A one-dimensional cluster ABCD with contact forces

The real line holds one particle A of mass 9, one particle B of mass 3, one particle C of mass 1 and one particle D of mass 1. H = Σpᵢ²/2mᵢ + Σgᵢⱼδ(xᵢ − xⱼ) over six pairs (ħ = 1), where g(AB) = −1, g(AC) = −1, g(AD) = 2, g(BC) = −1, g(BD) = −4 and g(CD) = 1. Is ABCD stable, and where is the bottom E of its spectrum?

Decimal bounds, including those on the binding energy, are rounded outwards (lower ones down, upper ones up). Percentages come from the printed bounds.

A pair of reduced mass μ has the cusp exp(−κ|x|), with κ = −μg: κ(AB) = 1 × 9/4 = 9/4, κ(AC) = 1 × 9/10 = 9/10, κ(AD) = −2 × 9/10 = −9/5, κ(BC) = 1 × 3/4 = 3/4, κ(BD) = 4 × 3/4 = 3 and κ(CD) = −1 × 1/2 = −1/2. So AB is bound at −½ × 9/4 × 1 = −9/8, AC is bound at −½ × 9/10 × 1 = −9/20, BC is bound at −½ × 3/4 × 1 = −3/8 and BD is bound at −½ × 3 × 4 = −6.

Hall–Post: the internal kinetic energy is the sum of the pairs' relative ones with weights (mᵢ + mⱼ)/14, and each weight divides that pair's energy. Dropping the AD and CD repulsion leaves E ≥ −(9/8)/(6/7) − (9/20)/(5/7) − (3/8)/(2/7) − 6/(2/7) = −4851/200 = −24.2550.

Barta: E is at least the least Hψ/ψ of any positive ψ. The product ψ of the six cusps cancels every δ, and decays in each gap at the rate a = Σκ of the pairs spanning it. With vᵢ = −∂ᵢ ln ψ/mᵢ, the twelve orderings up to reflection have
ordering | a | v | Hψ/ψ = −Σ½mv² | probability, rounded to sum to 1
ABCD | 27/20, 57/20, 7/10 | −3/20, −1/2, 43/20, 7/10 | −1213/400 | 0.0774
ABDC | 27/20, 57/20, 23/20 | −3/20, −1/2, 17/10, 23/20 | −1033/400 | 0.0471
ACBD | 27/20, 7/10, 7/10 | −3/20, 13/20, 0, 7/10 | −223/400 | 0.3150
ACDB | 27/20, 7/10, 6 | −3/20, 13/20, −53/10, 2 | −8143/400 | 0.0367
ADBC | 27/20, 113/20, 23/20 | −3/20, −43/10, 3/2, 23/20 | −5353/400 | 0.0238
ADCB | 27/20, 113/20, 6 | −3/20, −43/10, −7/20, 2 | −6163/400 | 0.0045
BACD | 6, 57/20, 7/10 | −2, 7/20, 43/20, 7/10 | −3643/400 | 0.0174
BADC | 6, 57/20, 23/20 | −2, 7/20, 17/10, 23/20 | −3463/400 | 0.0106
BCAD | 6, 113/20, 7/10 | −2, 7/20, 11/20, 7/10 | −3067/400 | 0.0088
BDAC | 6, 7/10, 23/20 | −2, 53/10, −1/20, 23/20 | −8287/400 | 0.0431
CABD | 23/20, 7/10, 7/10 | −23/20, 1/20, 0, 7/10 | −367/400 | 0.3698
CBAD | 23/20, 113/20, 7/10 | −23/20, −3/2, 11/20, 7/10 | −2257/400 | 0.0458
The least value, in BDAC, proves E ≥ −8287/400 = −20.7175. The probabilities go as 1/Πa, and averaging with their unrounded values gives E ≤ −3.4770.

The v need not be a gradient. Squaring ∂ᵢ + mᵢvᵢ proves E ≥ −max Σ½mv² whenever the separation speeds of two neighbours, before and after their exchange, add up to at least −2g: 2 for AB, 2 for AC, −4 for AD, 2 for BC, 8 for BD and −2 for CD. The optimum rounds to this, with v reversed and negated in mirror images.
ordering | v | Σ½mv²
ABCD | −0.42, −0.34, 2.61, 2.25 | 6.9045
ABDC | −0.26, −0.73, 3.08, 1.44 | 6.88355
ACBD | −0.29, 0.5, −0.45, 3.49 | 6.89725
ACDB | −0.17, 1.03, −2.93, 1.13 | 6.8683
ADBC | 0, −3.32, 0.87, 0.71 | 6.8986
ADCB | 0, −2.87, −0.91, 1.25 | 6.87625
BACD | −1.63, 0.29, 2.24, 0.07 | 6.87505
BADC | −1.85, 0.62, −0.08, 0.09 | 6.8708
BCAD | −1.88, 0.52, 0.57, 0 | 6.89885
BDAC | −1.05, 3.15, −0.08, 0.72 | 6.903
CABD | −1.3, −0.09, −0.41, 3.39 | 6.87965
CBAD | −1.24, −1.64, 0.68, 0 | 6.884
In BDAC, for instance, BD has 4.2 + 3.8 = 8 with DBAC, DA has −3.23 − 0.7 = −3.93 with BADC and AC has 0.8 + 1.2 = 2 with BDCA. Hence E ≥ −6.9045.

For an upper bound, let the rate in a gap depend freely on the two groups that it separates: a = 0.9 for A–BCD, 3 for B–ACD, 0.91 for C–ABD, 3 for D–ABC, 3.9 for AB–CD, 0.01 for AC–BD and 4.2 for AD–BC.
ordering | probability, rounded to sum to 1 | v | Σ½mv² | contacts Σga
ABCD | 0.0007 | −0.1, −1, 0.9, 3 | 6.450 | −0.9 − 3.9 + 3 = −1.8
ABDC | 0.0021 | −0.1, −1, 2.99, 0.91 | 6.429 | −0.9 − 15.6 + 0.91 = −15.59
ACBD | 0.2496 | −0.1, 0.89, −299/300, 3 | 6.431 | −0.9 − 0.01 − 12 = −12.91
ACDB | 0.2496 | −0.1, 0.89, −2.99, 1 | 6.411 | −0.9 + 0.01 − 12 = −12.89
ADBC | 0.0020 | −0.1, −3.3, 329/300, 0.91 | 7.708 | 1.8 − 16.8 − 0.91 = −15.91
ADCB | 0.0006 | −0.1, −3.3, 1.2, 1 | 7.710 | 1.8 + 4.2 − 3 = 3
BACD | 0.0002 | −1, −0.1, 0.9, 3 | 6.450 | −3 − 3.9 + 3 = −3.9
BADC | 0.0006 | −1, −0.1, 2.99, 0.91 | 6.429 | −3 + 7.8 + 0.91 = 5.71
BCAD | 0.0002 | −1, −1.2, 2/15, 3 | 6.800 | −3 − 4.2 + 6 = −1.2
BDAC | 0.2469 | −1, 2.99, −0.1, 0.91 | 6.429 | −12 + 0.02 − 0.91 = −12.89
CABD | 0.2469 | −0.91, 0.1, −299/300, 3 | 6.449 | −0.91 − 0.01 − 12 = −12.92
CBAD | 0.0006 | −0.91, −329/300, 2/15, 3 | 6.798 | −0.91 − 4.2 + 6 = 0.89
The unrounded entries give E ≤ −6.4401, and sums of 3, 8 and 24 such functions give −6.4470, −6.4486 and −6.4495 (0.88 s).

Against E ≤ −129/20, the energy of separated fragments, relative gaps are 276% for Hall–Post, 221% for Barta and 6.8% for the unrounded v, whose bound is −6.8886 (30 ms). Dropping the AD repulsion lowers that to −7.995. Dropping the CD repulsion lowers that to −7.409.

The same bound on the fragments gives thresholds of −129/20 for AC + BD, at least −6.2671 for C + ABD, at least −6.0230 for A + BCD, at least −2.5283 for D + ABC, −9/8 for AB + CD, at least −0.4501 for B + ACD and −3/8 for AD + BC. The upper bound is not below the value for AC + BD, so stability is left open, but the binding energy cannot exceed 0.4386.